4 to 33 fermions held together by a power-law potential in two dimensions

N identical fermions move in the two-dimensional continuum at zero total momentum, with H = Σpᵢ²/2m + Σv(rᵢⱼ) over all pairs and v(r) = r^(5/2). Units are ħ = m = 1. They have two spin states. Bound the bottom E of the spectrum when these hold 2 + 2, 4 + 1, 7 + 6 or 19 + 14 particles.

Bounds are rounded outwards (lower ones down, upper ones up), with each boson energy in the summary rounded up. Gaps come from the printed numbers.

Pairs. At zero total momentum H is the sum over pairs of ap² + v with a = 2/N (Hall–Post), so an even pair is above that operator's lowest even level, and an odd pair above its lowest odd one. Even pairs outnumber odd ones by at most Σ(column − row) over the Young diagram whose columns are the spin populations.
Stars. H is also half the sum, over each choice of a central particle, of the others moving independently around it in ap² + v with a = 1/(N − 1) (Lévy-Leblond). They must fill its levels by Pauli's rule. Let Fₙ be the sum of the lowest n states; labels such as 1p count the levels within a partial wave. A spin state with n particles then contributes [(N − n)Fₙ + nFₙ₋₁]/2.
Upper bounds come from determinants of oscillator orbitals, the lowest being exp(−r²/2s), filled in the order x, y, xx, xy, …. With Q quanta, their internal kinetic energy is (Q + (N − 1))/2s, and their potential energy is a sum of Talmi integrals Iₖ, the means of v in the densities r²ᵏ exp(−r²/2s). As v is convex in r², any tangent α + λr² lies below it, and that solvable problem bounds E from the same side (envelope theory).

N = 2 + 2. At a = 1/2 the even and odd levels are at least 1.428 and 3.010. The diagram gives 0, so at least 3 of the 6 pairs are odd, and E ≥ 3 × 1.428 + 3 × 3.010 ≥ 13.31. At a = 1/3 the lowest states are at or above 1.140 (1s) and 2.403 (1p ×2), so E ≥ 2 F₂ + 2 F₁ = 2 × 3.543 + 2 × 1.140 ≥ 9.36. The determinant has Q = 2 and ⟨H⟩ = 2.5/s + (11/4)I₀ + (5/2)I₁ + (3/4)I₂. At s = 0.3, I₀, I₁, … ≈ 0.5983, 1.346, 2.188, so ⟨H⟩ ≈ 8.333 + 6.651 and E ≤ 14.99. The tangent at r = 1.02 has α ≈ −0.2627 and λ ≈ 1.262, so E ≥ 6α + 5√(8λ) ≥ 14.31.

N = 4 + 1. At a = 2/5 the even and odd levels are at least 1.261 and 2.659. The diagram gives −5, so on average at least 7.5 of the 10 pairs are odd, and E ≥ 2.5 × 1.261 + 7.5 × 2.659 ≥ 23.09. At a = 1/4 the lowest states are at or above 0.971 (1s), 2.048 (1p ×2) and 3.184 (1d ×2), so E ≥ 0.5 F₄ + 2 F₃ + 2 F₁ = 0.5 × 8.251 + 2 × 5.067 + 2 × 0.971 ≥ 16.20. The determinant has Q = 4 and ⟨H⟩ = 4/s + (19/8)I₀ + (15/2)I₁ − (17/8)I₂ + (9/4)I₃. At s = 0.267, I₀, I₁, … ≈ 0.5172, 1.164, 1.891, 2.679, so ⟨H⟩ ≈ 14.98 + 11.97 and E ≤ 26.95. The tangent at r = 1.06 has α ≈ −0.2892 and λ ≈ 1.287, so E ≥ 10α + 8√(10λ) ≥ 25.80.

N = 7 + 6. At a = 2/13 the even and odd levels are at least 0.741 and 1.564. The diagram gives −30, so at least 54 of the 78 pairs are odd, and E ≥ 24 × 0.741 + 54 × 1.564 ≥ 102.2. At a = 1/12 the lowest states are at or above 0.527 (1s), 1.112 (1p ×2), 1.729 (1d ×2), 1.764 (2s) and 2.369 (1f ×2), so E ≥ 3 F₇ + 7 F₆ + 3 F₅ = 3 × 10.342 + 7 × 7.973 + 3 × 6.209 ≥ 105.4. The determinant has Q = 19 and ⟨H⟩ = 15.5/s + (31/2)I₀ + (371/8)I₁ − (169/8)I₂ + 39I₃ − (89/8)I₄ + (75/8)I₅. At s = 0.17, I₀, I₁, … ≈ 0.29416, 0.66185, 1.0755, 1.5236, 1.9998, 2.4997, so ⟨H⟩ ≈ 91.18 + 73.14 and E ≤ 164.4. The tangent at r = 0.958 has α ≈ −0.22457 and λ ≈ 1.2235, so E ≥ 78α + 31√(26λ) ≥ 157.3.

N = 19 + 14. At a = 2/33 the even and odd levels are at least 0.4421 and 0.9322. The diagram gives −248, so at least 388 of the 528 pairs are odd, and E ≥ 140 × 0.4421 + 388 × 0.9322 ≥ 423.5. At a = 1/32 the lowest states are at or above 0.3060 (1s), 0.6452 (1p ×2), 1.0030 (1d ×2), 1.0232 (2s), 1.3740 (1f ×2), 1.4026 (2p ×2), 1.7553 (1g ×2), 1.7888 (2d ×2), 1.8025 (3s), 2.1451 (1h ×2) and 2.1819 (2f ×2), so E ≥ 7 F₁₉ + 9.5 F₁₈ + 9.5 F₁₄ + 7 F₁₃ = 7 × 27.7235 + 9.5 × 25.5416 + 9.5 × 17.2670 + 7 × 15.4782 ≥ 709.0. The determinant has Q = 96 and ⟨H⟩ ≈ 64/s + 7854.1 s^(5/4). At s = 0.107, ⟨H⟩ ≈ 598.13 + 480.65 and E ≤ 1078.8. The tangent at r = 0.944 has α ≈ −0.21646 and λ ≈ 1.2145, so E ≥ 528α + 128√(66λ) ≥ 1031.6.

Summary. The first bound puts every pair in the even level. The gap is between the best lower bound and the upper one, relative to the trial state's kinetic energy.
N | no Pauli rule | parity | stars | envelope | upper bound | gap
2 + 2 | 8.56 | 13.31 | 9.36 | 14.31 | 14.99 | 8.2% (envelope)
4 + 1 | 12.61 | 23.09 | 16.20 | 25.80 | 26.95 | 7.7% (envelope)
7 + 6 | 57.7 | 102.2 | 105.4 | 157.3 | 164.4 | 7.8% (envelope)
19 + 14 | 233.4 | 423.5 | 709.0 | 1031.6 | 1078.8 | 7.9% (envelope)
Subtracting the energy of a Gaussian state of as many bosons proves that antisymmetry costs at least 14.31 − 8.58 = 5.73 for N = 4, 25.80 − 12.63 = 13.17 for N = 5, 157.3 − 58.0 = 99.3 for N = 13 and 1031.6 − 233.8 = 797.8 for N = 33.